Certified correlations of the spin-3/2 Heisenberg chain with biquadratic exchange

Each site n ∈ ℤ has a spin Sₙ of length 3/2 (ħ = 1), and

H = Σₙ [Sₙ·Sₙ₊₁ + 0.1 (Sₙ·Sₙ₊₁)²].

Bound the mean of O = Sₙ·Sₙ₊₂, averaged over n, in every ground state, and then other correlations.

Bounds are rounded outwards (lower ones down, upper ones up). Widths come from the printed bounds.

The spectrum of O runs from −3.75 to 2.25. A matrix-product state of bond dimension χ = 48 has energy at most U = −1.9361 per site. A ground state of H is a trial state for H + tΣₙO, so if that operator's energy is at least L(t), then t⟨O⟩ ≥ L(t) − U.

For t = 0.25, that operator is the sum of the translates of

K = 0.34 S₁·S₂ + 0.32 S₂·S₃ + 0.34 S₃·S₄ + 0.048 (S₁·S₂)² + 0.004 (S₂·S₃)² + 0.048 (S₃·S₄)² + 0.125 S₁·S₃ + 0.125 S₂·S₄.

The lowest sectors of K begin at −1.504 for total spin 0, −1.643 for 1 and −1.635 for 2. So ⟨O⟩ ≥ (−1.643 + 1.9361)/0.25 ≥ 1.172.

Averaged over translations, any state's density matrix on S₁…S₅ has equal marginals on its first and last four spins. Minimizing the energy over all such matrices, at round values of t picked with hindsight from the optimization below, gives:

t | L(t) | ⟨O⟩
−1 | −4.151 | ≤ 2.215
−0.5 | −3.042 | ≤ 2.212
−0.2 | −2.3898 | ≤ 2.269
0.1 | −1.7863 | ≥ 1.498
0.2 | −1.6406 | ≥ 1.477
0.5 | −1.857 | ≥ 0.158

With t optimized for each side, and shown rounded, the interval closes as follows. Each row rests on separate certificates, which are not printed. At infinite t, H drops out, which leaves a bound on O alone, such as an end of its spectrum. Widths are fractions of the operator's spectral range.

cluster | L(0) | best t (lower, upper) | ⟨O⟩ | width | time
S₁S₂S₃ | −2.030 | 0.12129, −∞ | 1.454 to 2.25 | 13% | 0.1 s
S₁…S₄ | −2.030 | 0.1487, −∞ | 1.544 to 2.25 | 12% | 0.2 s
S₁…S₅ | −1.976 | 0.1547, −0.62 | 1.559 to 2.210 | 11% | 0.4 s

Without any U, S₁…S₅ allows −3.001 to 2.25; with U = −1.518 (χ = 1), −0.341 to 2.25; with U = −1.875 (χ = 2), 1.192 to 2.25; with U = −1.92 (χ = 4), 1.461 to 2.231.

The same method bounds other means. The last two columns, from the density matrix that gives L(0) and from the trial state, are uncertified.

operator | spectral range | proved on S₁…S₅ | width | at L(0) | trial state
Sₙ·Sₙ₊₁ | 6 | −2.899 to −2.801 | 1.6% | −2.890 | −2.820
(Sₙ·Sₙ₊₁)² | 13.5 | 8.653 to 9.494 | 6.2% | 9.152 | 8.837
Sₙ·Sₙ₊₂ | 6 | 1.559 to 2.210 | 11% | 1.981 | 1.808
Sₙ·Sₙ₊₃ | 6 | −2.485 to −1.160 | 22% | −1.931 | −1.499

These averages over n have consequences. The spins Sₙ and Sₙ₊₁ are entangled for at least some n, as −2.801 < −2.25, the limit for separable states.